Two equal rooms joined by one door

The hard box 0 < x < 8, 0 < y < 4 has a thin hard wall at x = 4, open for 0 < y < 1. Bound the lowest levels of the continuum −∇².

Bounds, including those on the lowest level's shift, are rounded outwards (lower ones down, upper ones up). Gaps and the shift come from the printed numbers.

Without the wall, the first levels are 5π²/64 = 0.7711 and π²/8 = 1.2337006. With the door shut, the first is π²/8 = 1.2337006. At energy E, the mode sin qy with q = mπ/4 has κ = √(q² − E), and with unit value at the wall and zero at both ends, its slope drops there by D = 2κ coth 4κ.

Weinstein's method lowers the levels by relaxing ψ = 0 on the wall to the single condition ∫gψ dy = 0. Take g = 12 on (1, 1.25) and 5 on (1.25, 4), so that G = ∫g sin qy dy = [12 cos(q) − 7 cos(5q/4) − 5 cos(4q)]/q. At E = 1.2:

m | κ | D | G | G²/D ≤
1 | 0.763642i | −17.506 | 12.2184 | −8.527
2 | 1.1258 | 2.252 | −1.4777 | 0.970
3 | 2.086 | 4.172 | 1.435 | 0.494
4 | 2.9444 | 5.889 | −3.836 | 2.499
5 | 3.771 | 7.542 | −1.235 | 0.203
6 | 4.5833 | 9.167 | −2.433 | 0.646
7 | 5.388 | 10.78 | 1.394 | 0.181
8 | 6.187 | 12.37 | 1.114 | 0.101
9 | 6.983 | 13.966 | 2.7312 | 0.535
10 | 7.777 | 15.55 | 0.187 | 0.003

The later terms add at most 0.778, for a total of at most −2.117. A negative total means that the constraint removes the one level below E, so λ₁ ≥ 1.2. From above, let ψ solve −∇²ψ = Eψ in each room. Across the door it is piecewise linear, with 0 at the ends and 1 at 0.5. Its transform is F = [4 sin(q/2) − 2 sin(q)]/q². At E = 1.23:

m | κ | D | F | F²D ≤
1 | 0.78303878i | −165.936 | 0.188895 | −5.920
2 | 1.112 | 2.225 | 0.3357 | 0.251
3 | 2.079 | 4.158 | 0.411 | 0.703
4 | 2.9393 | 5.879 | 0.4053 | 0.966
5 | 3.76713 | 7.5343 | 0.33134 | 0.828
6 | 4.580 | 9.1600 | 0.21743 | 0.434
7 | 5.385 | 10.77 | 0.0974 | 0.103
9 | 6.981 | 13.96 | −0.059 | 0.049
10 | 7.775 | 15.55 | −0.0783 | 0.096
11 | 8.568 | 17.14 | −0.0685 | 0.081

The modes that the table skips have F = 0. The later terms add at most 0.121, for a total of at most −2.288. This has the sign of ∫|∇ψ|² − Eψ², so λ₁ ≤ 1.23. With several functions of each kind the sums become matrices, whose negative eigenvalues count the levels. The first row below starts afresh, with a constant g on each piece of wall and a single hat function in each door, and later rows subdivide these, most finely near the wall's tips. Levels that the first row already fixes to within 0.05% are left out.

functions g, ψ | λ₁ | λ₃ | λ₄ | λ₁'s gap/shift | time
1, 1 | 1.198 to 1.228 | 2.54 to 3.04 | 3.042 to 3.085 | 322% | 0.1 s
4, 2 | 1.2196 to 1.2258 | 2.994 to 3.019 | 3.061 to 3.085 | 67% | 0.1 s
8, 5 | 1.22369 to 1.22467 | 3.004 to 3.011 | 3.081 to 3.085 | 11% | 0.2 s
16, 12 | 1.224293 to 1.224386 | 3.007 to 3.008 | 3.083 to 3.085 | 1.0% | 0.2 s

The shift of λ₁ from the shut room is 0.009314 to 0.009408, and the table divides by the first. This shift is also the splitting from the lowest odd state, since that ignores the door.